Two-electron density-matrix bounds for quartet VF⁺, (5e, 7o)

The bond length is set to 1.70 Å. H is the Coulomb Hamiltonian of 5 electrons in the 7 natural orbitals of a ⁴B₁ CASSCF/cc-pVTZ solution, with 13 inner orbitals (7 a₁, 3 b₁, 3 b₂) kept full. This finite model is defined by its integrals in double precision, and its lower bounds say nothing about the continuum.

Orbitals (C2v labels; main atomic weights; outer means beyond the valence shells):
1 (a₁): σ on F; F 2p 79%, V 3d 10%
2 (a₁): V 3d
3 (a₂): V 3dδ
4 (b₂): V 3dπ
5 (a₁): V 3d
6 (b₁): V 3dπ
7 (a₁): outer σ

The determinant Φ with occupations |2111000⟩ and unpaired spins up lies at −1042.1845 hartree. E is H's lowest quartet eigenvalue, in millihartree (mEh) from there, and −E will be called the correlation energy. How closely does each positivity condition bound E, and what does it forbid?

Energy bounds are rounded outwards (lower ones down, upper ones up). The gaps and percentages that follow come from the printed numbers, and are rounded up where marked ≤ and down where marked ≥.

⟨H⟩ is linear in the one- and two-electron density matrices (the moments), so its minimum under conditions that every state obeys is a lower bound, here certified in interval arithmetic. The minimizing moments are called the optimum. With annihilators a, occupations n = a†a and their total N, ⟨B†B⟩ ≥ 0 for any linear combination B of monomials aa (D), a†a† (Q) or a†a (G). For aaa (T1) or a†aa (T2), the three-electron terms cancel in ⟨B†B + BB†⟩ ≥ 0. With S_z = S = 3/2, the sum rules are ⟨X(N↑ − 4)⟩ = ⟨X(N↓ − 1)⟩ = ⟨XS₊⟩ = 0 for X = 1 or a†a. They fix 6 ↑↑, 4 ↑↓ and 0 ↓↓ electron pairs, and 3, 18 and 15 hole pairs. The 513 distinct moments fill blocks of these sizes.
operators | A₁ | A₂ | B₁ | B₂
D, Q, ΔS_z = 0 | 19 | 10 | 10 | 10
D, Q, ΔS_z = ±1 | 6 | 5 | 5 | 5
G, ΔS_z = 0 | 38 | 20 | 20 | 20
G, ΔS_z = ±1 | 19 | 10 | 10 | 10
T1, ΔS_z = ±1/2 | 39 | 36 | 36 | 36
T1, ΔS_z = ±3/2 | 5 | 10 | 10 | 10
T2, ΔS_z = ±1/2 | 145 | 115 | 115 | 115
T2, ΔS_z = ±3/2 | 39 | 36 | 36 | 36

H couples Φ by V = 16 mEh to a function with occupations |2100110⟩ that lies Δ = 60 above it, so those two alone reach about Δ/2 − √(V² + Δ²/4) = −4.0. Full CI (60 ⁴B₁ functions) gives a state Ψ with the leading weights |2111000⟩ 0.923, |2100110⟩ 0.070, |0111002⟩ 0.0031, |0111101⟩ 0.0018, |1111100⟩ 0.00074, |0111200⟩ 0.00064 and occupations 1.987, 1.000, 0.929, 0.929, 0.074, 0.071, 0.009. Ψ proves E ≤ −21.9148 and is numerically exact, so a lower bound's gap to that is its own slack. Among cheaper upper bounds, CISD (32 functions) gives −21.03 and CISDT (53 functions) gives −21.09, with excitations counted by orbital occupations.

In the ladder, Pauli caps each spin orbital at one electron. An eigenvalue is the least value of a condition's mean square over B with coefficients of norm 1, and the last column has those below −10⁻⁵ of the next two conditions, at each optimum.
conditions | E ≥ | gap | gap over −E | seconds | eigenvalues
D | −1681 | 1659.0852 | 7571% | 0.3 | Q −1.5, G −4.8
D+Pauli | −558 | 536.0852 | 2446% | 0.3 | Q −0.99, G −2.1
DQ | −25.83 | 3.9152 | 18% | 0.4 | G −0.030, T1 −0.031
DG | −30.90 | 8.9852 | 41% | 0.6 | Q −0.17, T1 −0.17
DQG | −21.9881 | 0.0733 | 0.33% | 0.6 | T1 −0.0017, T2 −0.0034
DQG+T1 | −21.9215 | 0.0067 | 0.031% | 1.2 | T2 −0.00010
DQG+T2 | −21.9150 | 0.0002 | ≤ 0.00092% | 7.2 | –
DQG+T1+T2 | −21.9149 | 0.0001 | ≤ 0.00046% | 6.8 | –

D alone lets orbital 3 [V 3dδ] hold 2.50 electrons, and Pauli closes 68% of the D gap.

The D+Pauli optimum violates Q, for example on orbitals 2 [V 3d] and 3 [V 3dδ]. For B = a†₂↑a†₃↑, B†B = (1−n₂↑)(1−n₃↑) = 1 − n₂↑ − n₃↑ + n₂↑n₃↑ has the rounded mean 0.000 in Ψ, but −0.980 in that optimum. In all, Q closes 99.3% of the D+Pauli gap. Imposing this inequality alone gives E ≥ −554, or 0.8% of the gain from Q. All of Q on these 2 orbitals gives E ≥ −553, or 0.9% of that gain.

The DQ optimum violates G, for example on orbitals 1 [σ on F], 3 [V 3dδ], 4 [V 3dπ], 5 [V 3d] and 6 [V 3dπ]. Take B₁ = a†₆↑a₄↑, B₂ = a†₃↑a₅↑ and B₃ = a†₁↓a₃↓.
rounded mean of | Ψ | DQ
B₁†B₁ = n₄↑(1−n₆↑) = n₄↑ − n₄↑n₆↑ | 0.929 | 0.891
B₂†B₂ = (1−n₃↑)n₅↑ = n₅↑ − n₃↑n₅↑ | 0.071 | 0.083
B₃†B₃ = (1−n₁↓)n₃↓ = n₃↓ − n₁↓n₃↓ | 0.000 | 0.002
B₁†B₂ = a†₄↑a₆↑a†₃↑a₅↑ = a†₃↑a†₄↑a₆↑a₅↑ | 0.255 | 0.270
B₁†B₃ = a†₄↑a₆↑a†₁↓a₃↓ = a†₁↓a†₄↑a₆↑a₃↓ | −0.004 | −0.057
B₂†B₃ = a†₅↑a₃↑a†₁↓a₃↓ = −a†₁↓a†₅↑a₃↓a₃↑ | −0.001 | 0.004
For B = B₁ − 3B₂ + 3B₃, the last column gives ⟨B†B⟩ = 0.891 + 9×0.083 + 9×0.002 − 6×0.270 − 6×0.057 − 18×0.004 = −0.378, against 0.032 in Ψ. In all, G closes 98% of the DQ gap. Imposing this 3×3 block alone gives E ≥ −25.55, or 7.3% of the gain from G. All of G on these 5 orbitals gives E ≥ −24.16, or 43% of that gain.

Q closes 99.2% of the DG gap. Its eigenvalue −0.17 at that optimum belongs to B = 0.83 a†₂↑a†₃↑ − 0.46 a†₄↑a†₆↑ − 0.31 a†₃↑a†₅↑ + …

The DQG optimum violates T1, for example on orbitals 1 [σ on F] and 4, 6 [V 3dπ]. For B = a₆↑a₄↑a₁↓ (braces are anticommutators), {B†, B} = n₁↓n₄↑n₆↑ + (1−n₁↓)(1−n₄↑)(1−n₆↑) = 1 − n₁↓ − n₄↑ − n₆↑ + n₁↓n₄↑ + n₁↓n₆↑ + n₄↑n₆↑ has the rounded mean 0.0000 in Ψ, but −0.0014 in that optimum. In all, T1 closes 91% of the DQG gap. Imposing this inequality alone gives E ≥ −21.9807, or 11% of the gain from T1. All of T1 on these 3 orbitals gives E ≥ −21.9802, or 12% of that gain.

The DQG optimum violates T2, for example on orbitals 3 [V 3dδ], 4 [V 3dπ] and 7 [outer σ]. For B = a†₄↑a₇↑a₃↑, {B†, B} = n₃↑(1−n₄↑)n₇↑ + (1−n₃↑)n₄↑(1−n₇↑) = n₄↑ − n₃↑n₄↑ + n₃↑n₇↑ − n₄↑n₇↑ has the mean 0.0002 in Ψ, but −0.0011 in that optimum. In all, T2 closes 99.7% of the DQG gap. Imposing this inequality alone gives E ≥ −21.9847, or 4.7% of the gain from T2. All of T2 on these 3 orbitals gives E ≥ −21.9841, or 5.5% of that gain.

T2 closes 99% of the DQG+T1 gap. Its eigenvalue −0.00010 at that optimum belongs to B = 0.49 n₅↑a₁↓ − 0.47 n₁↑a₁↓ + 0.34 n₇↓a₁↓ + 0.32 n₇↑a₁↓ − 0.31 n₆↑a₁↓ + …

The optima's moments, here and above, are uncertified. In this selection, n with no arrow counts both spins, and S is an orbital's spin.
rounded mean of | Ψ | DQG+T1+T2 | DQG+T1 | DQG | DQ
n₁ | 1.987 | 1.987 | 1.987 | 1.987 | 1.984
n₂ | 1.000 | 1.000 | 1.000 | 1.000 | 0.986
n₃ | 0.929 | 0.929 | 0.929 | 0.929 | 0.919
n₄ | 0.929 | 0.929 | 0.929 | 0.928 | 0.900
n₅ | 0.074 | 0.074 | 0.074 | 0.074 | 0.092
n₆ | 0.071 | 0.071 | 0.071 | 0.073 | 0.109
n₇ | 0.009 | 0.009 | 0.009 | 0.009 | 0.010
a†₇↑a†₇↓a₁↓a₁↑ | −0.058 | −0.058 | −0.058 | −0.058 | −0.067
a†₅↑a†₅↓a₁↓a₁↑ | −0.024 | −0.024 | −0.024 | −0.025 | −0.033
S₃·S₄ | 0.232 | 0.232 | 0.232 | 0.232 | 0.224
S₂·S₄ | 0.232 | 0.232 | 0.232 | 0.232 | 0.221

So −21.9149 ≤ E ≤ −21.9148. CISD provably holds at least 21.03/21.9881 ≥ 95.6% of the correlation energy by DQG, and 21.03/21.9149 ≥ 95.9% by DQG+T1+T2.